Band minimum with Rashba spin–orbit coupling and a Zeeman term, in a hexagonal lattice with plane group p6mm

A spin-½ particle in the infinite plane has H = p² + p₁σy − p₂σx + 0.5 σz + V, where p₁ and p₂ are the components of −i∇ along ∇x and across it (on the side of ∇y), and

V = 0.2 C₁ + 0.1 C₂ − 0.1 C₃
C₁ = cos x + cos y + cos(x − y)
C₂ = cos(2x − y) + cos(x − 2y) + cos(x + y)
C₃ = cos 2x + cos 2y + cos(2x − 2y)

The coordinates are the phases bᵢ·r of the cell's reciprocal basis, so ∇² = ∂x² + ∂x∂y + ∂y², with energies in units of ħ²b₁²/2m. Reciprocal vectors G = (h, j) have integer entries, and |G|² = h² + hj + j². Bound its least energy E₁ over all Bloch vectors.

Bounds are rounded outwards (lower ones down, upper ones up), and squared distances are rounded up. Percentages come from the printed numbers.

Term by term V ≥ −(0.2×3 + 0.1×3 + 0.1×3) = −1.2, and subdividing the cell proves V ≥ v = −0.601. First bound E₀, the least energy of p² + V, whose eigenfunction is positive and so fully symmetric.

function | t = p² | mean square
f₁ = 1 | 0 | 1
f₂ = cos x + cos y + cos(x − y) | 1 | 3/2
f₃ = cos(2x − y) + cos(x − 2y) + cos(x + y) | 3 | 3/2
f₄ = cos 2x + cos 2y + cos(2x − 2y) | 4 | 3/2
f₅ = cos(3x − 2y) + cos(3x − y) + cos(2x − 3y) + cos(2x + y) + cos(x − 3y) + cos(x + 2y) | 7 | 3
f₆ = cos 3x + cos 3y + cos(3x − 3y) | 9 | 3/2

C₁f₁ = f₂
C₂f₁ = f₃
C₃f₁ = f₄
Vf₁ = 0.2 f₂ + 0.1 f₃ − 0.1 f₄
C₁f₂ = (3/2) f₁ + f₂ + f₃ + (1/2) f₄
C₂f₂ = f₂ + f₄ + (1/2) f₅
C₃f₂ = (1/2) f₂ + f₃ + (1/2) f₅ + (1/2) f₆
Vf₂ = 0.3 f₁ + 0.25 f₂ + 0.1 f₃ + 0.2 f₄ − 0.05 f₆

Orthogonal to f₁ and f₂, p² + V ≥ t + v ≥ 3 − 0.601 = 2.399. So E = −0.058 is a lower bound if the Schur complement of p² + V − E on f₁ and f₂ is nonnegative. Each other function lowers that by at most the product of its couplings over t + v − E, which leaves [[a, b], [b, c]], with
a = 0.058 − 0.015/2.457 − 0.015/3.457 ≥ 0.0475
c = 1.962 − 0.015/2.457 − 0.06/3.457 − 0.00375/8.457 ≥ 1.938
|b| = |0.3 − 0.015/2.457 + 0.03/3.457| ≤ 0.3026
As a > 0 and ac ≥ b², E₀ ≥ −0.058. From above, f₁ + u f₂ has energy (0.6 u + 1.875 u²)/(1 + 1.5 u²), and u = −0.15 gives E₀ ≤ −0.046. More functions give −0.0565 ≤ E₀ ≤ −0.0564.

Without V the least energy is min [p² − √(p² + 0.25)] = −0.5, so E₁ ≥ −1.101. Multiplying the minimizing spinor plane wave by that eigenfunction gives E₁ ≤ E₀ − 0.5 ≤ −0.556. Completing squares, H = (p₁ + 0.5σy)² + (p₂ − 0.5σx)² − 0.5 + 0.5σz + V. A gauge field, even a matrix one, can't bring the kinetic energy below that of the spinor's modulus, so this diamagnetic inequality gives E₁ ≥ E₀ − 0.5 − 0.5 ≥ −1.057. Or give a share s of p² to the spin terms and the rest to V, and add the two parts' least energies. These rows include the best of s = 0.1, 0.2, …, 0.9:

s | spin part ≥ | lattice part ≥ | E₁ ≥
0.5 | −0.625 | −0.096 | −0.721
0.7 | −0.533 | −0.133 | −0.666
0.9 | −0.503 | −0.248 | −0.751

V's symmetries, with the spin turned to match and time reversed for each reflection, leave 1/12 of the zone, a triangle with corners Γ = (0, 0), M = (1/2, 0) and K = (1/3, 1/3). Keep 74 spinor waves, and use H ≥ p² − |p| − 1.101 on the rest, with |p| ≥ |G| − max |k|, in a Schur complement at energy 0.4, to get a lower matrix. Cut the domain into cells, and let μ be the lower matrix's least eigenvalue at k, which is at most the lowest band there. For any point c, μ − |k − c|² is concave in k, so its least value at the corners bounds the whole cell. With rounded entries, eight triangles give E₁ ≥ −0.592:

corners | μ there | c | squared distance to c | least difference
Γ, (1/8, 0), (1/12, 1/12) | −0.584, −0.584, −0.584 | (0.04, 0.04) | 0.005, 0.006, 0.006 | −0.590
(1/12, 1/12), (1/4, 0), (1/6, 1/6) | −0.584, −0.582, −0.581 | (0.16, 0.08) | 0.006, 0.008, 0.009 | −0.590
(1/8, 0), (1/4, 0), (1/12, 1/12) | −0.584, −0.582, −0.584 | (0.16, 0.04) | 0.005, 0.007, 0.005 | −0.589
(1/6, 1/6), (1/3, 1/12), (1/4, 1/4) | −0.581, −0.574, −0.569 | (0.22, 0.15) | 0.003, 0.010, 0.014 | −0.584
(1/4, 0), (1/3, 1/12), (1/6, 1/6) | −0.582, −0.574, −0.581 | (0.22, 0.08) | 0.005, 0.014, 0.006 | −0.588
(1/4, 0), M, (1/3, 1/12) | −0.582, −0.568, −0.574 | (0.35, 0) | 0.010, 0.023, 0.006 | −0.592
(1/4, 1/4), (1/3, 1/12), K | −0.569, −0.574, −0.557 | (0.33, 0.17) | 0.007, 0.008, 0.028 | −0.585
(1/3, 1/12), M, K | −0.574, −0.568, −0.557 | (0.39, 0.14) | 0.010, 0.017, 0.030 | −0.587

Ritz's value at Γ gives E₁ ≤ −0.58369. The slack is the distance to the best upper bound, as a share of E₀ − E₁ ≈ 0.527. Now bisect the worst cell repeatedly, each half keeping its parent's bound if that is better. Here the corner values and distances aren't rounded.

method | E₁ ≥ | slack | time
diamagnetic | −1.057 | 90% | –
sharing, s = 0.7 | −0.666 | 16% | –
one triangle | −0.655 | 14% | 6 ms
eight triangles | −0.5909 | 1.4% | 76 ms
30 triangles | −0.58470 | 0.19% | 0.3 s
120 triangles | −0.58383 | 0.027% | 1.2 s

So −0.58383 ≤ E₁ ≤ −0.58369. The spin terms gain between 1.05 and 1.06 times what they do without V. At other couplings:

spin–orbit terms times | E₀ − E₁ | without V | a near-best k
0.5 | [0.505, 0.506] | 0.500 | (0, 0)
1 | [0.527, 0.528] | 0.500 | (0, 0)
1.5 | [0.746, 0.747] | 0.674 | (0.23, 0.23)